The ground-state spin of Fe₁₂Mn₅ as a 17-site fragment of the kagome lattice

Sites 1, 2, 4, 5, 7, 8, 10, 11, 13, 14, 16, 17 are Fe³⁺ (s = 5/2); sites 3, 6, 9, 12, 15 are Mn²⁺ (s = 5/2). H = Σ J Sᵢ·Sⱼ over 24 bonds (model values, cm⁻¹):
J = 60 on 1–2, 1–5, 2–5, 4–7, 4–8, 5–10, 7–8, 8–13, 10–11, 10–14, 11–14, 13–16, 13–17, 16–17
J = 10 on 2–3, 5–9, 6–11, 7–12, 8–9, 9–10, 9–13, 15–16
J = 3 on 3–6, 12–15
Without diagonalizing, which total spin from 1/2 to 85/2 has the least energy E(S)? M is the total Sᶻ.

Bounds are rounded outwards (lower ones down, upper ones up). Differences and the percentage come from the printed bounds.

Lieb–Mattis fails on the loop 1–2–5–1, with its 3 antiferromagnetic bonds. A best collinear state turns 2, 6, 7, 10, 13, 15 down and frustrates 1–5, 4–8, 5–9, 8–9, 11–14, 16–17, for an energy −5787.5 + 2×1625 = −2537.5 and |M| = 25/2. Others tie with it at |M| = 5/2 and 15/2. A matrix-product state certifies E(5/2) ≤ −4011.5. Any sector with a lower bound above that is out.

Split H − 110M into solvable pieces, whose minima add up to a lower bound. S(A) sums the spins on the sites A, and a ⊗ b → c gives the sizes of two spins and of their sum. M′ is a piece's own M:
  10 S₂·S₃ − 20M′ is least at 5/2 ⊗ 5/2 → 1: 10×(−7.75) − 20×1 = −97.5; likewise S₆·S₁₁, S₇·S₁₂ and S₁₅·S₁₆
  3 S₃·S₆ − 90M′ is least at 5/2 ⊗ 5/2 → 5: 3×6.25 − 90×5 = −431.25; likewise S₁₂·S₁₅
  50 S₅·S₁₀ is least at 5/2 ⊗ 5/2 → 0: 50×(−8.75) = −437.5; likewise S₈·S₁₃
  30 S(1,2,5)² − 90M′ is least at spin 1/2: 30×0.75 − 90×(1/2) = −22.5; likewise S(4,7,8)², S(10,11,14)² and S(13,16,17)²
  5 S(5,9,10)² − 20M′ is least at spin 3/2: 5×3.75 − 20×(3/2) = −11.25; likewise S(8,9,13)²
Bonds in several pieces get their full J: 50 + 10 = 60 on 5–10 (and bonds equivalent by symmetry). The pieces' fields total 90 on 1, 4, 14, 17; 90 + 20 = 110 on 2, 3, 5, 6, 7, 8, 10, 11, 12, 13, 15, 16; 2×20 = 40 on 9. The field missing on single spins costs at most 4×20×(5/2) + 70×(5/2) = 375. Subtract the squares' s(s+1) terms, 3412.5. The sum is −4×97.5 − 2×431.25 − 2×437.5 − 4×22.5 − 2×11.25 − 375 − 3412.5 = −6027.5, so at M = S, E(S) ≥ −6027.5 + 110S. That reaches −4011.5 at S ≈ 18.33, and excludes S ≥ 37/2.

A moment bound minimizes ⟨H⟩ requiring only ⟨O†O⟩ ≥ 0 for spin polynomials O of a given degree (at degree 3, scalars and vectors on connected sites), and that S² acts as S(S+1) in the moments used. Optimality adds two facts about a sector's lowest state: ⟨[H, Sᵢ·Sⱼ×Sₖ]⟩ = 0, and ⟨[O, [H, O]]⟩ ≥ 0 for O = Σ c Sᵢ·Sⱼ. Certified bounds on E(S) (costs are for S = 5/2), with a dash where one wasn't run:
S | multiplets | degree 1 (30 moments, <0.1 s) ≥ | degree 2 (1450, 4 s) ≥ | + optimality (1450, 4 s) ≥ | + degree 3 (3534, 17 s) ≥ | trial ≤
1/2 | 1.8×10¹⁰ | −4614.1 | −4066.9 | −4060.6 | −4025.4 | −4000.7
3/2 | 3.5×10¹⁰ | −4616.4 | −4069.8 | −4063.1 | −4028.3 | −4007.8
5/2 | 5.1×10¹⁰ | −4617.1 | −4070.8 | −4064.0 | −4029.2 | −4011.5
7/2 | 6.3×10¹⁰ | −4616.4 | −4070.1 | −4063.6 | −4027.9 | −4007.1
9/2 | 7.3×10¹⁰ | −4614.4 | −4067.5 | −4061.3 | −4024.9 | −4000.1
11/2 | 7.8×10¹⁰ | −4610.9 | −4063.0 | −4056.9 | −4020.1 | −3991.4
13/2 | 8.1×10¹⁰ | −4606.1 | −4056.8 | −4050.7 | −4013.7 | −3979.7
15/2 | 8.0×10¹⁰ | −4599.9 | −4049.0 | −4042.6 | – | −3980.2
17/2 | 7.6×10¹⁰ | −4592.4 | −4039.5 | −4032.8 | – | −3971.4
19/2 | 7.1×10¹⁰ | −4583.4 | −4028.4 | −4021.1 | – | −3959.6
21/2 | 6.3×10¹⁰ | −4573.2 | −4014.9 | −4007.0 | – | –
23/2 | 5.5×10¹⁰ | −4561.5 | −3997.4 | – | – | –
25/2 | 4.7×10¹⁰ | −4548.5 | −3971.9 | – | – | –
27/2 | 3.9×10¹⁰ | −4531.4 | −3933.4 | – | – | –
29/2 | 3.1×10¹⁰ | −4505.8 | −3879.0 | – | – | –
31/2 | 2.4×10¹⁰ | −4468.9 | −3807.5 | – | – | –
33/2 | 1.8×10¹⁰ | −4418.3 | −3718.5 | – | – | –
35/2 | 1.4×10¹⁰ | −4352.3 | −3612.2 | – | – | –
The spins not listed are already excluded.

Degree 1 removes none; degree 2 removes S = 23/2 to 35/2; optimality removes S = 21/2; degree 3 removes none. E(5/2) is enclosed to 17.7 cm⁻¹ (0.44% of 4011.5). The bounds don't decide among S = 1/2 to 19/2. The trial energy for S = 3/2 is 3.7 cm⁻¹ above that for 5/2, and E(3/2) is enclosed to 20.5.

Uncertified mean ⟨Sᶻᵢ⟩ at M = S = 5/2 in the last relaxation (trial state in brackets): 0.18 (0.09) on {1,4,14,17}, −0.03 (0.03) on {2,7,11,16}, 0.02 (0.004) on {3,6,12,15}, −0.15 (−0.12) on {5,8,10,13}, 2.39 (2.49) on {9}. Over all sites they add up to M, apart from rounding.